Intermediate Hamiltonians for a hollow exponential well

In the continuum in three dimensions, H = −∇² + V(r) (ħ = 1, mass ½), with V(r) = −100r e^(−r). Bound the lowest level E with ℓ = 2 and with ℓ = 3, by splitting off a solvable Coulomb Hamiltonian H₀ and projecting the rest on N functions. Errors, in brackets, are relative to the binding energy.

Bounds are rounded outwards (lower ones down, upper ones up), and the Sturmians' κ and Z in the safe direction. Errors come from the printed numbers.

Write H = H₀ + W with W > 0. By Cauchy–Schwarz, W ≥ Σ|i⟩(B⁻¹)ᵢⱼ⟨j| for any N functions, where Bᵢⱼ = ⟨i|1/W|j⟩. Bazley takes H₀'s lowest eigenstates, so the levels are bounded below by those of an N×N matrix, but capped at the first level of H₀ that is left out. Ritz's upper bound uses ⟨i|W|j⟩ in place of B⁻¹. Integrals and eigenvalues are enclosed in interval arithmetic, and errors are measured from the middle of a validated node count's interval. The tables give that matrix's lowest eigenvalue, the cap, and the resulting bounds.

For ℓ = 2, −27.6427551 < E < −27.6427550, and the next level is between −19.961 and −19.960. The base potential −58/r leaves W = 58/r − 100r e^(−r). H₀'s levels begin −841/9, −841/16 and −33.64, and its first two reduced radial functions are r³e^(−29r/3) and (1 − 29r/12)r³e^(−29r/4). In the first, ⟨1/W⟩ ≈ 0.00798231, whose inverse 125.277 replaces ⟨W⟩ ≈ 162.702. For N = 2, with normalized functions, B ≈ [[0.00798231, −0.00437155], [−0.00437155, 0.0288173]] and B⁻¹ ≈ [[136.628, 20.7263], [20.7263, 37.8455]].
N | matrix's lowest | cap | lower | Ritz | lower, next level
1 | 31.83 | −841/16 | −52.6 (90%) | 69.3 (351%) | −52.6 (164%)
2 | −21.37 | −33.64 | −33.7 (22%) | −11.2 (59%) | −33.7 (69%)
3 | −28.387 | −841/36 | −28.39 (2.7%) | −26.4 (4.5%) | −23.4 (17%)
4 | −27.898 | −841/49 | −27.90 (0.93%) | −27.50 (0.52%) | −20.51 (2.8%)
6 | −27.6767 | −841/81 | −27.677 (0.12%) | −27.630 (0.046%) | −20.34 (1.9%)
The cap sets the lower bound on E at N = 1 and 2.

The deeper base −85/r, tuned for N = 6, has the levels −7225/36, −7225/64 and −72.25. In its lowest state, ⟨1/W⟩ ≈ 0.00314846, whose inverse 317.616 replaces ⟨W⟩ ≈ 382.670. For N = 2, with normalized functions, B ≈ [[0.00314846, −0.00121929], [−0.00121929, 0.00748680]] and B⁻¹ ≈ [[338.996, 55.2084], [55.2084, 142.560]].
N | matrix's lowest | cap | lower | Ritz | lower, next level
1 | 116.9 | −7225/64 | −112.9 (308%) | 182 (758%) | −112.9 (466%)
2 | 6.54 | −72.25 | −72.3 (162%) | 19.3 (170%) | −72.3 (262%)
3 | −20.58 | −7225/144 | −50.2 (82%) | −16.1 (42%) | −50.2 (151%)
4 | −27.195 | −7225/196 | −36.9 (33%) | −26.3 (4.9%) | −36.9 (85%)
6 | −27.6428538 | −7225/324 | −27.642854 (0.00036%) | −27.64252 (0.00085%) | −22.3 (12%)
The cap sets the lower bound on E at N = 1, 2, 3 and 4.

Bound Coulomb states are not complete, but the Sturmians Sₙ, which are r³ e^(−κr) times Laguerre polynomials orthonormal in the weight 1/r, are. With a base −Z/r, they make H₀ + κ² diagonal, with entries 2κ(n + 3) − Z for n = 0, 1, …. Projecting W on Sₙ/r then proves E ≥ −κ² if that diagonal plus B⁻¹ is positive, and no omitted entry is negative. Any Z ≥ 55 keeps W positive, and Z is taken about as large as the omitted entries allow. The Ritz column uses its own κ, at which −κ² is its result. For N = 1, κ = 7.25 and Z = 58 give the entries −14.5 and 0, and B⁻¹ ≈ 44.8677 lifts the first to 30. For N = 2, κ = 5.8 and Z = 58 give the entries −23.2, −11.6 and 0. Then B ≈ [[0.02553465, −0.007904620], [−0.007904620, 0.03784660]], and the sum [[18.6696, 8.74485], [8.74485, 16.6489]] has determinant 230.
N | κ | Z | lower | Sturmian Ritz | time
1 | 7.25 | 58 | −52.6 (90%) | −16.9 (39%) | 40 ms
2 | 5.8 | 58 | −33.7 (22%) | −23.8 (14%) | 0.1 s
3 | 5.2602 | 63.1 | −27.670 (0.099%) | −26.90 (2.7%) | 0.2 s
4 | 5.25847 | 73 | −27.6516 (0.032%) | −27.615 (0.10%) | 0.2 s
6 | 5.257655 | 94 | −27.64294 (0.00067%) | −27.6415 (0.0045%) | 0.4 s
From below, these Sturmians don't beat the best result with six bound states.

For ℓ = 3, −24.2369115 < E < −24.2369114, and the next level is between −16.941 and −16.940. With the base −58/r, H₀'s levels begin −841/16, −33.64 and −841/36, and its first two reduced radial functions are r⁴e^(−29r/4) and (1 − 29r/20)r⁴e^(−29r/5). In the first, ⟨1/W⟩ ≈ 0.01985185, whose inverse 50.3731 replaces ⟨W⟩ ≈ 73.2656. For N = 2, with normalized functions, B ≈ [[0.01985185, −0.01634230], [−0.01634230, 0.09720063]] and B⁻¹ ≈ [[58.4651, 9.82971], [9.82971, 11.9407]].
N | matrix's lowest | cap | lower | Ritz | lower, next level
1 | −2.19 | −33.64 | −33.7 (39%) | 20.8 (186%) | −33.7 (99%)
2 | −24.842 | −841/36 | −24.85 (2.5%) | −19.2 (21%) | −23.4 (38%)
3 | −24.362 | −841/49 | −24.37 (0.55%) | −24.191 (0.19%) | −17.68 (4.4%)
4 | −24.2575 | −841/64 | −24.258 (0.087%) | −24.225 (0.049%) | −17.57 (3.7%)
6 | −24.2536 | −8.41 | −24.254 (0.071%) | −24.226 (0.045%) | −17.08 (0.82%)
The cap sets the lower bound on E at N = 1.

The deeper base −98/r, tuned for N = 6, has the levels −2401/16, −96.04 and −2401/36. In its lowest state, ⟨1/W⟩ ≈ 0.00425715, whose inverse 234.899 replaces ⟨W⟩ ≈ 275.502. For N = 2, with normalized functions, B ≈ [[0.00425715, −0.00160797], [−0.00160797, 0.00897428]] and B⁻¹ ≈ [[251.950, 45.1432], [45.1432, 119.518]].
N | matrix's lowest | cap | lower | Ritz | lower, next level
1 | 84.8 | −96.04 | −96.1 (297%) | 126 (620%) | −96.1 (467%)
2 | 2.89 | −2401/36 | −66.7 (175%) | 13.3 (155%) | −66.7 (294%)
3 | −18.84 | −49 | −49.0 (102%) | −15.5 (36%) | −49.0 (189%)
4 | −23.912 | −2401/64 | −37.6 (55%) | −23.43 (3.3%) | −37.6 (122%)
6 | −24.2369441 | −24.01 | −24.236945 (0.00014%) | −24.23609 (0.0034%) | −24.1 (42%)
The cap sets the lower bound on E at N = 1, 2, 3 and 4.

With Sturmians, the entries are 2κ(n + 4) − Z. For N = 1, κ = 5.8 and Z = 58 give the entries −11.6 and 0, and B⁻¹ ≈ 30.4640 lifts the first to 19. For N = 2, κ = 4.935 and Z = 59.1 give the entries −19.62, −9.75 and 0.12. Then B ≈ [[0.03895275, −0.02062740], [−0.02062740, 0.06702547]], and the sum [[11.0505, 9.43900], [9.43900, 8.07460]] has determinant 0.13.
N | κ | Z | lower | Sturmian Ritz | time
1 | 5.8 | 58 | −33.7 (39%) | −17.3 (29%) | 40 ms
2 | 4.935 | 59.1 | −24.36 (0.51%) | −22.5 (7.2%) | 0.1 s
3 | 4.9259 | 68 | −24.265 (0.12%) | −24.12 (0.48%) | 0.2 s
4 | 4.92341 | 78 | −24.2400 (0.013%) | −24.189 (0.20%) | 0.2 s
6 | 4.9231062 | 98 | −24.236975 (0.00026%) | −24.2344 (0.010%) | 0.4 s
From below, these Sturmians don't beat the best result with six bound states.